Size consistency of a 2-RDM bound: one N–O σ bond and one lone pair of formaldoxime with its N–O bond stretched to 2.10 Å, far from 4 electrons in 4 orbitals of the singlet [CH]C(C)C with its C1–C2 bond stretched to 1.70 Å

A. Formaldoxime (CH₃NO, SMILES C=NO), with its N–O bond stretched from 1.39 to 2.10 Å. We keep 4 electrons in 3 localized RHF/cc-pVDZ orbitals, and freeze the other 20. Filled in the mean field: 1 = sp(O), 2 = σ(N–O). Empty: 3 = σ*(N–O).

B. The singlet C₄H₈ (SMILES [CH]C(C)C, with its heavy atoms numbered from the left), with its C1–C2 bond stretched from 1.44 to 1.70 Å. We keep 4 electrons in 4 atom-centred combinations of RHF/cc-pVDZ orbitals, and freeze the other 28. They are 4 = sp(C1), 5 = sp(C1→C2), 6 = sp(C2→C1), 7 = p(C1).

H = Σ h_pq E_pq + ½ Σ (pq|rs)(E_pq E_rs − δ_qr E_ps), where E_pq = a_p†a_q + b_p†b_q, and a and b annihilate up and down electrons. Our bounds are for this finite model, defined by these rounded integrals, with h_pq = h_qp, (pq|rs) = (qp|rs) = (rs|pq) and all others zero. All energies are in millihartree.
h11 = −2761, h22 = −1961, h33 = −1502, h44 = −1874, h55 = −1902, h66 = −1504, h77 = −1732, h12 = −128, h13 = 43, h23 = 453, h45 = −158, h46 = −67, h47 = 5, h56 = −333, h57 = −2, h67 = 16
(11|11) = 885, (11|22) = 535, (11|33) = 443, (22|22) = 528, (22|33) = 502, (33|33) = 573, (44|44) = 636, (44|55) = 527, (44|66) = 304, (44|77) = 538, (55|55) = 739, (55|66) = 443, (55|77) = 577, (66|66) = 765, (66|77) = 343, (77|77) = 603
(12|12) = 63, (13|13) = 45, (23|23) = 199, (45|45) = 49, (46|46) = 5, (47|47) = 76, (56|56) = 14, (57|57) = 50, (67|67) = 2
(11|12) = −10, (11|13) = 9, (11|23) = −218, (22|12) = 33, (22|13) = −27, (22|23) = −70, (33|12) = 22, (33|13) = −26, (33|23) = 47, (44|45) = 6, (44|46) = 20, (44|56) = −12, (44|57) = −5, (44|67) = 2, (55|45) = 49, (55|46) = 3, (55|47) = 2, (55|56) = 13, (55|57) = −7, (55|67) = 1, (66|45) = 36, (66|46) = −30, (66|47) = −6, (66|56) = 9, (66|57) = −9, (66|67) = 2, (77|45) = 19, (77|46) = 10, (77|47) = −4, (77|56) = −5, (77|57) = −10, (77|67) = 1
(12|13) = −52, (12|23) = −1, (13|23) = −6, (45|46) = −7, (45|56) = 7, (45|57) = 1, (46|47) = 1, (46|56) = −1, (47|57) = 29, (47|67) = 2, (57|67) = −1

A and B are so far apart that they don't interact, but we treat them as one system, with one electron removed, so N = 7. Does the error of a lower bound add over the two, and how cheaply can we bound the energy E of the lowest doublet to within 1, using no density matrix that covers a whole molecule? The variational 2-RDM (two-electron reduced density matrix) lower bound, or bootstrap, is a semidefinite program. Its unknowns are the one- and two-body moments (expectation values), and it minimizes ⟨H⟩ under conditions that the true state meets. The moments that it finds, the minimizer, need not be those of any state. They can be taken real, and averaged over spin rotations, the changes of orbitals' signs that leave H unchanged and a common phase of A's orbitals. For an open shell, averaging over rotations makes the program smaller but the bound weaker. We start with the sum rules ⟨N⟩ = 7, ⟨E_pq N⟩ = 7⟨E_pq⟩ and ⟨S²⟩ = ¾, and with ⟨O†O⟩ ≥ 0 for every O that removes two electrons (the P condition), adds two (Q) or moves one (G). At each step we try further conditions, going on to larger ones, up to a limit, if none gains much. We shortlist them by their results, and from that list keep the cheapest that meets the target, or else the cheapest that gains at least nine tenths as much as the best.

For orbital 1, say, α1 = a1†a1, β1 = b1†b1, α1′ = 1 − α1, n1 = E11, m1 = 2 − n1, q1 = n1 − 1, S1 is its spin, and z1, s1 and d1 project on zero, single and double occupation. A configuration lists the number of electrons in each orbital. The upper bound comes from a trial state, here the lowest doublet eigenvector, at −10703.57. Its main configurations, with their weights rounded down, are 2201110 41.7%, 2201200 22.7%, 2201020 8.2%, 2202010 8.1%, 2202100 7.8%, 2021110 4.2%. Numbers are computed in floating point unless they are called proved. Proved bounds are rounded outwards. Unproved energies and gains can be off by 1 in their last digit, as we round them so that they add up. Working uses the printed numbers, an expectation value given without working uses the unrounded moments, and a 0 may be a small number rounded.

The best way to share the electrons is A with 4 electrons and spin 0, at −6081.846, and B with 3 electrons and spin ½, at −4621.728. On each alone, P, Q and G leave gaps of 0.00 and 1.99, which add up to 1.99. H has no terms that link A and B, so equally good minimizers can differ in the moments that do, and a difference or violation there may cost no energy.

Step 1. P, Q and G give −10759.87, which leaves a gap of 56.30. We show a few of the moments, rounded, in units of 10⁻³. We mostly pick ones that differ a lot from the trial state's, or that a test below depends on.
moment | meaning | trial state | minimizer
m2 | holes in σ(N–O) of A | 194 | 566
q4 | excess electrons in sp(C1) of B | 171 | 372
z2 | σ(N–O) of A empty | 91 | 37
m2n3 | holes in σ(N–O) of A times electrons in σ*(N–O) of A | 378 | 412
q4n7 | excess electrons in sp(C1) of B times electrons in p(C1) of B | −13 | −115
S2·S4 | spin correlation of σ(N–O) of A and sp(C1) of B | 0 | −125
E65 | an electron from sp(C1→C2) of B to sp(C2→C1) of B | 873 | 898
Against the trial state, the minimizer changes the terms of H that move no electrons by −65.1. Among the others, it saves most on moving an electron from sp(C1→C2) of B to sp(C2→C1) of B (−21.1), then an electron from sp(O) of A to σ(N–O) of A (−19.7), then a pair from sp(C1) of B to p(C1) of B (−12.0).

From the trial state to the minimizer, A's mean number of electrons goes 4.0000 → 3.6092, its variance 0.0000 → 0.0080 and its squared spin 0.0000 → 0.4386. A's energy changes by +148.04, and B's by −204.34.

At each step we separately build a bound on each molecule's own energy, and may reserve a numbered test for one of them, even if other kinds of test promise more. To find the other numbered tests, we scan thousands of simple inequalities at the minimizer, and pick a few that it breaks, favouring short ones with a large estimated gain.

(1) X = m1 + m2 − n3, or 4 less the electrons in molecule A, takes integer values, so X² ≥ X.
⟨X⟩ = ⟨m1 + m2 − n3⟩ = 42 + 566 − 217 = 391
⟨X²⟩ = ⟨m1 + m2 + n3 + 2 z1 + 2 z2 + 2 d3 + 2 m1m2 − 2 m1n3 − 2 m2n3⟩ = 42 + 566 + 217 + 2(4) + 2(37) + 2(72) + 2(4) − 2(38) − 2(412) = 159
⟨½X(X − 1)⟩ = ½(159) − ½(391) = −116, which is impossible. The trial state gives 0.

(2) X = α1′ + β1′ + α2′ + β2′ − α3 takes integer values, so X(X − 1) ≥ 0.
⟨½X(X − 1)⟩ = ⟨α3 + α1′β1′ + α1′α2′ + β1′α2′ + α1′β2′ + β1′β2′ − α1′α3 − β1′α3 + α2′β2′ − α2′α3 − β2′α3⟩ = 109 + 4 + 1 + 1 + 1 + 1 − 10 − 9 + 37 − 104 − 102 = −71, which is impossible. The trial state gives 0.

(3) Let F be the part of H on molecule B.
Diagonalizing it for each number of electrons and spin that can occur there, and rounding down to eighths, shows that F is at least: (0, 0) 0, (1, ½) −2184.875, (2, 0) −3730.375, (2, 1) −3544.25, (3, ½) −4621.75, (3, 3/2) −4372.875, (4, 0) −5008.25, (4, 1) −4965.375, (4, 2) −4476, (5, ½) −4868.375, (5, 3/2) −4483, (6, 0) −4180.375, (6, 1) −3940.25, (7, ½) −2763.375, (8, 0) −745.
With X = n4 + n5 + n6 + n7 − 3, it follows that F ≥ L = −4622.25 − 386 X. This is a subsystem constraint.
As plain numbers, the minimizer has ⟨F⟩ = −4826.07 and ⟨X⟩ = 0.3908, so ⟨F − L⟩ = −4826.07 + 4622.25 + 386(0.3908) ≈ −52.97, which is impossible. The trial state gives 0.52.

Erdahl's T1 condition is ⟨O†O + OO†⟩ ≥ 0 for any sum O of products of three annihilators. The three-body terms cancel. T2 is like T1, but for products of a creator followed by two annihilators. T2′ extends T2 by letting each of its two squares add its own single annihilators, on any of the same orbitals, to O. Braces limit O to some orbitals. Doublet or quartet limits O to that spin.
A condition's cost is its number of Lagrange multipliers: one for an equation or inequality, and r(r + 1)/2 for each spin block with r rows, which makes 3724 for P, Q and G. Its least eigenvalue is that of its matrix at the current minimizer, in the moments' units, with a row for each distinct product of operators. Its gain is the rise in the bound when we add it and solve again.
We usually include T1 or T2 on one whole molecule, drawn at random. To search for good orbitals for another condition, we estimate the gains of many choices, solve with up to three of the most promising, and list the best. Other candidates may just take the orbitals of a numbered test. In all we solve with 19 conditions, and list 10.
condition | cost | least eigenvalue | gain
(1) alone | 1 | – | 51.67
(3) alone | 1 | – | 49.46
(2) alone | 1 | – | 30.70
T1 on {1,2,3} | 37 | −70 | 40.33
T2′ on {5,6} | 81 | −1.2 | 0.13
(2) for every choice of orbitals | 105 | – | 30.70
T1 on {1,2,3,7} | 220 | −70 | 40.34
quartet T2 on {4,5,6,7} | 300 | −10 | 2.86
T2 on {1,2,3} | 423 | −1.6 | 0.29
T2′ on {4,5,6} | 606 | −16 | 3.59
We keep (1) alone, and the gap falls to 4.63.

Step 2. The unit is now 10⁻⁴.
moment | meaning | trial state | minimizer
d7 | p(C1) of B doubly occupied | 71 | 172
m2n7 | holes in σ(N–O) of A times electrons in p(C1) of B | 29 | 498
S2·S4 | spin correlation of σ(N–O) of A and sp(C1) of B | 0 | −104
S4·S7 | spin correlation of sp(C1) of B and p(C1) of B | 0 | 37
E74² | a pair from sp(C1) of B to p(C1) of B | −679 | −1119

A's mean number of electrons goes 4.0000 → 3.9703, its variance 0.0000 → 0.0288 and its squared spin 0.0000 → 0.0219. A's energy changes by +12.73, and B's by −17.36.

(4) The spin of sp(C1) of B can couple to p(C1) of B only while that holds one electron, and S4·S7 is −¾ in a singlet and ¼ in a triplet. So S4·S7 ≤ ¼ s7.
⟨¼ s7 − S4·S7⟩ = ¼(14) − 37 = −33.5, which is impossible. The trial state gives 1.7.

(5) Let F be the part of H on molecule B.
Diagonalizing it for each number of electrons and spin that can occur there shows that F is at least: (0, 0) 0, (1, ½) −2184.875, (2, 0) −3730.375, (2, 1) −3544.25, (3, ½) −4621.75, (3, 3/2) −4372.875, (4, 0) −5008.25, (4, 1) −4965.375, (4, 2) −4476, (5, ½) −4868.375, (5, 3/2) −4483, (6, 0) −4180.375, (6, 1) −3940.25, (7, ½) −2763.375, (8, 0) −745.
With X = n4 + n5 + n6 + n7 − 3 and T = S4 + S5 + S6 + S7, it follows that F ≥ L = −4637.5 − 618 X + 247 X² + 21 T².
As plain numbers, the minimizer has ⟨F⟩ = −4639.08, ⟨X⟩ = 0.0297, ⟨X²⟩ = 0.0297 and ⟨T²⟩ = 0.7584, so ⟨F − L⟩ = −4639.08 + 4637.5 + 618(0.0297) − 247(0.0297) − 21(0.7584) ≈ −6.49, which is impossible. The trial state gives 0.02.

Three sets in braces give the orbitals for each of O's three factors. We can ask that a few orbitals have a positive reduced density matrix, with only the electron numbers and spins that the other orbitals can complete. Its higher moments are new unknowns, shared with any other condition on those orbitals. A density matrix has a row for each allowed state. Higher moments are chosen to make the least eigenvalue as large as possible, even where kept conditions share them.
We solve with 17 conditions, and list 9.
condition | cost | least eigenvalue | gain
(5) alone | 1 | – | 3.19
(4) alone | 1 | – | 0.24
(3) alone | 1 | – | 4.11
density matrix of {4,7} | 15 | −27 | 0.78
quartet T2 on {4,5,6} | 45 | −33 | 0.83
T1 on {4,5,6}{4,5,6}{4,5,7} | 163 | −64 | 2.18
T1 on {4,5,6,7} | 220 | −76 | 2.53
T2′ on {4,5,7}†{6,7}{4,6,7} | 573 | −67 | 2.63
T2′ on {4,5,6} | 606 | −86 | 2.18
We keep (3) alone, and the gap falls to 0.52.

In place of our additions, the density matrices of {1,2,3} and {4,5,6,7} would treat each molecule exactly, cost 1048 and leave 0.00. Since H conserves A's number of electrons, we could also fix it with further sum rules, and take the least of the bounds for all possible numbers. For those nearest the trial state's, P, Q and G alone then give −10650.52 for 3, −10705.61 for 4 and −9610.96 for 5.

Our two additions cost 2, and meet the target. Leaving out each addition in turn would lose 6.32 and 4.11. For comparison, P, Q and G would leave 3.55 with all of T1 at a cost of 6958, or 47.78 with all of T2′ at a cost of 74781.

For the member of the multiplet with Sz = S, which S₊ annihilates, instead of the average over rotations, P, Q and G alone would cost 10675 and leave an energy gap of 41.71.

For the conditions that we kept, the Lagrange multipliers write H as a constant plus terms with nonnegative expectation values (a sum-of-squares certificate, too long to print). Rounding them and the trial state, checking in exact arithmetic and rounding the result outwards proves −10704.10 ≤ E ≤ −10703.57.
Evaluating the certificate in the trial state shows where the remaining gap is, rounded so as to add up: 0.52 in (3). The other conditions have under 0.01 each.